Zero-point isotope shift between ²⁰⁸Pb¹²C and ²⁰⁸Pb¹³C

The ³Σ⁻ state of ²⁰⁸Pb¹²C, not rotating and with electron spin ignored, is modelled in cm⁻¹ on the whole line by

H = −2.5111 d²/dx² + V, V = 31610y² − 600y³ + 1700y⁴ − 600y⁵, y = 1 − e⁻ˣ < 1.

Here x = 1.3(r − 2.196) for a bond length r in Å, and the reduced mass 11.3454 u gives the kinetic coefficient K = 2.5111. V was fitted to B3LYP/def2-TZVPP energies from 1.94 to 2.60 Å (rms error 1 cm⁻¹ about its unrounded minimum) and made to keep a single well outside that range; the rounded numbers define H.

For ²⁰⁸Pb¹³C (reduced mass 12.2382 u) V is the same and K = 2.32791. With E(K) the lowest eigenvalue, bound Δ = E(2.5111) − E(2.32791), and the rms spread of r in ²⁰⁸Pb¹²C. All claims are about this model, not about experiment.

Bounds, including derived ones and any figure marked "at least", are rounded outwards (lower ones down, upper ones up). Percentages of Δ come from the printed bounds, and ⟨V⟩ is the printed upper bound less the kinetic energy.

Sturm's theorem gives V ≥ 31563(y − 3×10⁻⁵)² − 0.03, a Morse curve, so at each K used below

E(K) ≥ 0.99997√(31563K) − K/4 − 0.03.

This is 280.861 for ²⁰⁸Pb¹²C and 270.444 for ²⁰⁸Pb¹³C. The state exp(−px − be⁻ˣ) has kinetic energy Kp/2. For ²⁰⁸Pb¹²C, p = 111.78 and b = 112.3 give 140.345379 and ⟨V⟩ ≈ 140.852861, so E ≤ 281.198240, with energy variance 0.3142. For ²⁰⁸Pb¹³C, p = 116.09 and b = 116.6 give 135.123536 and ⟨V⟩ ≈ 135.642778, so E ≤ 270.766314, with energy variance 0.2836. From V ≥ 31600y² − 4, the next levels are at least 835.4 and 804.4. Temple's inequality subtracts 0.3142/554.20 and 0.2836/533.63, leaving the lower bounds 281.197672 and 270.765781.

Subtracting gives 10.09 ≤ Δ ≤ 10.76 with the Morse bound. But H is linear in K, so E(K) is concave, and the slope Δ/0.18319 lies between those of chords reaching a distance h further out on either side, to fictitious masses. Errors in E are then multiplied by 0.18319/h, while curvature costs more as h grows. With h = 0.3, the Morse formula gives E(2.8111) ≥ 297.128 and E(2.02791) ≥ 252.451, so

(297.128 − 281.19824)/0.3 ≤ Δ/0.18319 ≤ (270.766314 − 252.451)/0.3, or 9.7 ≤ Δ ≤ 11.2.

The table repeats this with three grades of bound on E, each also calculated at the fictitious masses. The last multiplies the trial state by a sextic in y (5 ms per mass), which gives [281.1980261, 281.1980262] and [270.7661176, 270.7661177] for the two real ones.

Δ from | Morse | Temple | Temple, 7 functions
subtraction | [10.09, 10.76] | [10.4313, 10.4325] | [10.4319084, 10.4319086]
h = 1 | [9.3, 12.2] | [9.3, 12.2] | [9.3, 12.2]
h = 0.3 | [9.7, 11.2] | [9.9, 11.1] | [9.9, 11.1]
h = 0.09 | [9.4, 11.4] | [10.14, 10.75] | [10.14, 10.74]
h = 0.02 | [7.1, 13.6] | [10.21, 10.67] | [10.21, 10.66]
h = 0.005 | [−3, 23] | [10.21, 10.67] | [10.23, 10.64]

With the Morse bound, subtraction (6.4% of Δ) beats the best chords (14%, at h = 0.3). With Temple's, subtraction (0.012% of Δ) beats the best chords (4.4%, at h = 0.02). With 7 functions, subtraction (1.9×10⁻⁶% of Δ) beats the best chords (3.9%, at h = 0.005). The table's best ends give 10.4319084 ≤ Δ ≤ 10.4319086 cm⁻¹. The harmonic rule √31610·(√2.5111 − √2.32791) = 10.47125 is too high by at least 0.039; less the Morse term 0.18319/4 it is 10.42545, too low by at least 0.0064.

The slope dE/dK is ⟨−d²/dx²⟩. Chords to K = 2.5111 ± 0.003, with 11 functions, put it between 55.866 and 55.901, so Heisenberg's inequality gives Var x ≥ 1/(4·55.901). In the other direction, the sum rule Σₙ(Eₙ − E₀)|x₀ₙ|² = 2.5111 gives Var x ≤ 2.5111/(E₁ − E₀). From V ≥ 31600y² − 4, E₂ ≥ 1388, and Lehmann's method with 10 functions proves E₁ − E₀ ≥ 558.706. Dividing by the scale 1.3 Å⁻¹, the rms spread of r in ²⁰⁸Pb¹²C lies in [5.144, 5.157] pm. A grid solution has 5.151 pm, with 0.47% of the sum rule beyond n = 1 (both uncertified). The harmonic value 5.13513 pm is too low by at least 0.0088 pm.

Gaps and ratios use the printed bounds unless stated. Intermediate decimals and uncertified values are each rounded from full precision.